Gap between bands 1 and 2 in the continuum model of graphene twisted by 1.1°

Write wave vectors in the basis of two unit moiré reciprocal vectors, the second 60° anticlockwise of the first, so that G has integer entries and K = (1/3, 1/3). In one valley and in meV, layer 1 has 330 σ·p with p = k + G + K, and layer 2 has 330 σ·p with p = k + G − K. Tunnelling from 2 to 1 is T = Σ (40 + 110 σ·n) exp(iq·r), over q = (−1/3, −1/3), (2/3, −1/3), (−1/3, 2/3), where n is q's direction turned anticlockwise by 90°. Number the bands in order as …, −1, 1, …, continuing from the bare cones. Bound Δ = min E₂(k) − max E₁(k).

Bounds, including those on ‖W‖ and |k| below, are rounded outwards (lower ones down, upper ones up). Percentages and bounds on Δ come from the printed numbers.

T is 40 times one sum of three phases on its diagonal, and 110 times two others off it, and the three sums' squared sizes add up to 9. So W, which is all of H but the kinetic term, has ‖W‖ ≤ 3√(40² + 110²) ≤ 352.

H has no lowest level, so a truncated matrix A gives no bound by itself. In the window |E| < 160, and for |k| ≤ 0.578, an omitted wave keeps a margin d = 330(|G ± K| − 0.578) − 352 − 160. If every d is positive, the omitted block of H − E has an inverse between ±1/d, even while W is being switched on. So by the Schur complement, with N states kept, bands 1 and 2 lie between levels N/2 + 1 and N/2 + 2 of A − R and the same levels of A + R, where R = Σ W|p⟩⟨p|W/d over the omitted states. A bound counts only if it falls inside the window. Where a coarse search puts the edges:

states | least d | E₁ at Γ, in A | certified | E₂ at (1/12, −1/12), in A | certified
24 | 330(√(7/3) − 0.578) − 512 ≈ −199 | 1.56 | no bound | 83.49 | no bound
48 | 330(√(13/3) − 0.578) − 512 ≈ −16 | 1.49 | no bound | 82.59 | no bound
108 | 330(√(25/3) − 0.578) − 512 ≈ 250 | 1.583 | [1.580, 1.585] | 82.594 | [82.592, 82.597]

In A, E₁ is too low with 24 or 48 states, and E₂ is too high with 24 states. Threefold rotations leave 1/3 of the zone, a polygon with corners Γ = (0, 0), M′ = (1/2, −1/2), M = (0, 1/2), K′ = (2/3, −1/3) and K = (1/3, 1/3).

k | bare cones | E₁ | E₂
Γ | 191, 191 | [1.5, 1.6] | [85.4, 85.5]
M′ | 95, 95 | [0.6, 0.7] | [128.3, 128.4]
K | 0, 191 | [−0.1, 0.1] | [136.3, 136.5]
K′ | 0, 191 | [−0.1, 0.1] | [136.3, 136.5]

A is affine in k. On a triangle, the top Ritz value of A + R in the centre's states up to band 1 is convex, and so greatest at a corner. Six triangles give E₁ ≤ 31.8:

corners | top Ritz value there
Γ, M, (1/6, 1/6) | 24.4, 18.2, 4.6
Γ, (1/3, −1/6), K | 26.6, 13.6, 31.8
Γ, M′, (1/3, −1/6) | 24.4, 18.2, 4.6
(1/6, 1/6), M, K | 6.5, 8.1, 6.5
(1/3, −1/6), M′, K′ | 6.5, 8.1, 6.5
(1/3, −1/6), K′, K | 10.8, 15.7, 29.4

For E₂, add to A − R a large multiple of the projector on the centre's states up to band 1. By its rank, the least eigenvalue is still at most the level that bounds E₂. That is concave, and so least at a corner. Six triangles give E₂ ≥ 54.3:

corners | least eigenvalue there
Γ, M, (1/6, 1/6) | 55.4, 112.4, 97.6
Γ, (1/3, −1/6), K | 54.3, 84.5, 112.6
Γ, M′, (1/3, −1/6) | 55.4, 112.4, 97.6
(1/6, 1/6), M, K | 96.2, 119.5, 132.3
(1/3, −1/6), M′, K′ | 96.2, 119.5, 132.3
(1/3, −1/6), K′, K | 92.4, 121.3, 105.8

Conversely, E₁ ≥ 1.580 at Γ and E₂ ≤ 82.592 at (0, 5/64), found by the bisection below, so Δ ≤ 81.012. The slack is the distance to that, as a share of its size. Now bisect the worst cell repeatedly, each half keeping its parent's bound if that is better.

triangles | max E₁ ≤ | min E₂ ≥ | Δ ≥ | slack | time
6 + 6 | 31.8 | 54.3 | 22.5 | 72% | 0.2 s
24 + 24 | 7.8 | 81.1 | 73.3 | 9.5% | 0.8 s
100 + 100 | 2.6 | 82.5 | 79.9 | 1.4% | 3.9 s
400 + 100 | 1.613 | 82.532 | 80.919 | 0.11% | 11 s

So 80.919 ≤ Δ ≤ 81.012 meV. Discarding the cells whose bounds rule them out puts the minimum within 0.12 of (0, 5/64), up to symmetry.